A ground-state bootstrap for a spin-½ chain of period two with ZZ, XX and Z terms

Each cell n ∈ ℤ has two spins ½, with Pauli matrices (Xₙ, Yₙ, Zₙ) and (X′ₙ, Y′ₙ, Z′ₙ), and

H = Σₙ [−Z′ₙZₙ₊₁ + 0.5 XₙX′ₙ − 0.5 Z′ₙ].

Without a trial state, bound ⟨Z′ₙ⟩ and the energy per cell, e, in every translation-invariant ground state.

Bounds are rounded outwards (lower ones down, upper ones up). Widths and percentages come from the printed bounds.

A ground state is stationary and no local operator A can lower its energy, so ⟨[H, A]⟩ = 0 and ⟨A†[H, A]⟩ ≥ 0. For example,

[H, Xₙ] = 2i(−Z′ₙ₋₁Yₙ),
[H, Zₙ] = 2i(−0.5YₙX′ₙ),
[H, X′ₙ] = 2i(−0.5Y′ₙ − Y′ₙZₙ₊₁),
[H, Z′ₙ] = 2i(−0.5XₙY′ₙ).

A semidefinite program over locally translation-invariant density matrices on four spins (ordered 1, 1′, 2, …) gives only ⟨Z′ₙ⟩ ≥ −1. Each line adds one equation, or the real part of one inequality, rescaled and with its strings translated to the origin. It was picked for its gain and brevity, from up to 12 violated ones tried at that step. Its value at the previous optimum and the program's new bound follow. Any last steps that gained almost nothing are left out.
- A = X₁Y′₁: ⟨Z′₁ + X₁X′₁ + 2X₁X′₁Z₂ − 2Z′₁Y₂Y′₂⟩ = 0 (was −1.00), and now ⟨Z′ₙ⟩ ≥ −0.981.
- A = 2X₁X′₁ − iY₁X′₁ + 2Y₁Y′₁: ⟨16Z₁ − 17Z′₁ + X₁X′₁ − 4Z₁Z′₁ − 36Z′₁Z₂ + 16Z₁Z₂ + 16Z′₁Z′₂ − 8Z₁Z′₁Z₂ + 8Z′₁Z₂Z′₂⟩ ≤ −4 (was 117.59), and now ⟨Z′ₙ⟩ ≥ −0.953.
- A = 2X′₁X₂ + iX′₁Y₂ + 2iY′₁X₂: ⟨4Z₁ + 9Z′₁ − 5X₁X′₁ − 4Z′₁Z₂⟩ ≥ 8 (was −14.36), and now ⟨Z′ₙ⟩ ≥ 0.305.
- A = X₂ + iZ′₁Y₂: ⟨X₁X′₁ − 2Z′₁Z₂⟩ ≤ −2 (was −0.60), and now ⟨Z′ₙ⟩ ≥ 0.695.

Starting afresh from ⟨Z′ₙ⟩ ≤ 1:
- A = X₁Y′₁: ⟨Z′₁ + X₁X′₁ + 2X₁X′₁Z₂ − 2Z′₁Y₂Y′₂⟩ = 0 (was 1.00), and now ⟨Z′ₙ⟩ ≤ 0.981.

Starting afresh from e ≤ 1.552:
- A = X₁X′₁ − 2iY₁X′₁ + 2Y₁Y′₁: ⟨20Z₁ − 17Z′₁ + 4X₁X′₁ − 4Z₁Z′₁ − 36Z′₁Z₂ + 8Z₁Z₂ + 8Z′₁Z′₂ − 8Z₁Z′₁Z₂ + 16Z′₁Z₂Z′₂⟩ ≤ −8 (was 114.15), and now e ≤ 0.613.
- A = X₂ + iZ′₁Y₂: ⟨X₁X′₁ − 2Z′₁Z₂⟩ ≤ −2 (was 1.04), and now e ≤ −0.499.
- A = 2X′₁X₂ + iX′₁Y₂ + iY′₁X₂: ⟨Z₁ + 3Z′₁ − X₁X′₁ − 2Z′₁Z₂⟩ ≥ 2 (was −6.00), and now e ≤ −1.333.

The state may be averaged over complex conjugation and over the Pauli strings that commute with H, which settles many equations. With the remaining ones that fit the window (for single strings A within it), and the inequalities of all A on k adjacent spins, the bounds are as follows. Where a smaller program happened to certify slightly more, the tables keep its bound. Widths are those of e, relative to the estimate |e| ≈ 1.55016 from the trial state below.

spins | k | equations | ⟨Z′ₙ⟩ | e | width / |e| | time
3 | 1 | 0 | −1 to 1 | −1.563 to 0.001 | 101% | 0.05 s
4 | 2 | 2 | 0.940 to 0.980 | −1.552 to −1.510 | 2.7% | 0.08 s
5 | 3 | 10 | 0.9784 to 0.9795 | −1.55023 to −1.54975 | 0.031% | 0.2 s
6 | 4 | 40 | 0.9776 to 0.9813 (unconverged) | −1.5507 to −1.5496 (unconverged) | 0.071% | 4 s
7 | 4 | 104 | 0.97931 to 0.97936 | −1.55019 to −1.55014 | 0.0032% | 9 s

A matrix-product state of bond dimension 4 has ⟨Z′ₙ⟩ = 0.97935 and proves e ≤ −1.55016. On seven spins:

conditions | ⟨Z′ₙ⟩
equations only | −0.980 to 0.97936
equations, k = 1 | −0.906 to 0.97936
equations, k = 2 | 0.969 to 0.97936
equations, k = 3 | 0.97916 to 0.97936
equations, k = 4 | 0.97931 to 0.97936
e ≤ −1.55016 only | 0.97904 to 0.97965
equations, k = 4, e ≤ −1.55016 | 0.97931 to 0.97936

Without a trial state, the best bounds are 0.97931 ≤ ⟨Z′ₙ⟩ ≤ 0.97936 and −1.55019 ≤ e ≤ −1.55014. They come from the first table's row for seven spins. The programs' certificates are not printed.